The order of the levels of a one-electron model of Yb³⁺

In the continuum in three dimensions, H = −½∇² + V(r) in atomic units, with V(r) = −(4 + 66/(1 + 4.2(e^(1.4r) − 1)))/r. The parameters are round model values. A level's label starts with its number of radial nodes plus ℓ + 1. In what order do the bound levels come, as 67 spin-½ particles fill them, and how short a proof does each step have?

Bounds are rounded outwards (lower ones down, upper ones up), and each staircase's heights away from the curve that it bounds, sometimes with an extra margin. Gaps between levels come from the printed numbers.

At a fixed energy ε, w = √r times the radial function obeys w″ = Qw in the variable ln r, with Q = (ℓ + ½)² + 2r²(V − ε). By Sturm's theorem its zeros count the sector's levels below ε, and raising Q can only remove zeros. So a staircase above Q can prove that one level is below ε, and a staircase below Q that the next is above. The table lists consecutive levels from a validated integration, leaving out the deepest, with the running number of states. It then gives the gap to the next level, between the middles of their intervals and relative to the lower one's binding energy, a separating ε, and the fewest steps found for the two staircases, with at most 60 each and round radii.

level | E between | states | gap | ε | steps
3d | −59.17 and −59.16 | 28 | 68% | −39 | 7 + 11
4s | −18.97 and −18.96 | 30 | 15% | – | none found
4p | −16.20 and −16.19 | 36 | 32% | −13 | 32 + 27
4d | −11.07 and −11.06 | 46 | 59% | −6 | 10 + 8
4f | −4.5239 and −4.5238 | 60 | 1.9% | – | none found
5s | −4.4369 and −4.4368 | 62 | 21% | – | none found
5p | −3.507 and −3.506 | 68 | 44% | −2.7 | 33 + 18
5d | −1.981 and −1.980 | 78 | 34% | −1.6 | 29 + 49
6s | −1.313 and −1.312 | 80 | 19% | – | none found
6p | −1.061 and −1.060 | 86 | – | – | –
In this model the 67 particles leave one place free in 5p.

Two of these pairs of staircases are written out below. On a step of height ±k², let a be k times its length in ln r. Then y = w′/w becomes k(y + k tanh a)/(k + y tanh a) for +k², and k(y − k tan a)/(k + y tan a) for −k². A finite first step starts w at y = k, and the last step adds a zero if it's entered with y < −k. A wall is an infinitely high step, which starts w at zero or ends the count. Each row gives the radius where a step ends, its height (proved in interval arithmetic), a, the new y and the zeros so far. The proof itself uses unrounded a and y.

For 3d < −39, Q = 6.25 − 8r + 78r² − 660r/(21e^(1.4r) − 16), and a staircase above Q must give at least one zero:
r | height | a | y | zeros
0.053 | 6.26 | – | 2.502 | 0
0.088 | 0.76 | 0.4420 | 1.307 | 0
0.125 | −1.34 | 0.4063 | 0.5443 | 0
0.255 | −2.68 | 1.167 | −1.849 | 0
0.34 | −0.05 | 0.06433 | −3.988 | 0
0.53 | 11.48 | 1.504 | 13.86 | 1
∞ | wall | – | – | 1

For 4s > −39, Q = 0.25 − 8r + 78r² − 660r/(21e^(1.4r) − 16), and a staircase below Q must give at most three zeros:
r | height | a | y | zeros
0.001 | 0.11 | – | 0.3317 | 0
0.00275 | −0.13 | 0.3647 | 0.1436 | 0
0.005 | −0.43 | 0.3920 | −0.1169 | 0
0.0084 | −0.87 | 0.4839 | −0.6500 | 0
0.0145 | −1.62 | 0.6948 | −2.979 | 0
0.042 | −4.37 | 2.223 | −0.08480 | 1
0.062 | −5.88 | 0.9444 | −3.610 | 1
0.34 | −9.46 | 5.234 | 0.5715 | 3
0.43 | −6.06 | 0.5781 | −0.8986 | 3
0.55 | −1.48 | 0.2994 | −1.651 | 3
∞ | 7.07 | – | k ≈ 2.659 | 3

For 4d < −6, Q = 6.25 − 8r + 12r² − 660r/(21e^(1.4r) − 16), and a staircase above Q must give at least two zeros:
r | height | a | y | zeros
0.051 | 6.26 | – | 2.502 | 0
0.081 | 0.74 | 0.3980 | 1.346 | 0
0.11 | −1.42 | 0.3647 | 0.6228 | 0
0.145 | −3.02 | 0.4801 | −0.2377 | 0
0.215 | −4.49 | 0.8347 | −2.941 | 0
0.6 | −6.36 | 2.588 | −0.8037 | 1
0.76 | −4.08 | 0.4775 | −2.328 | 1
1 | 0.71 | 0.2312 | −5.741 | 1
1.7 | 22.02 | 2.490 | 5.382 | 2
∞ | wall | – | – | 2

For 4f > −6, Q = 12.25 − 8r + 12r² − 660r/(21e^(1.4r) − 16), and a staircase below Q must give no zeros:
r | height | a | y | zeros
0.12 | 2.5 | – | 1.581 | 0
0.165 | 0.84 | 0.2919 | 1.236 | 0
0.21 | −0.29 | 0.1299 | 0.8968 | 0
0.265 | −1.15 | 0.2495 | 0.5141 | 0
0.58 | −1.76 | 1.039 | −1.050 | 0
0.75 | −0.59 | 0.1974 | −1.656 | 0
1.05 | 1.75 | 0.4451 | −2.315 | 0
∞ | 7.88 | – | k ≈ 2.807 | 0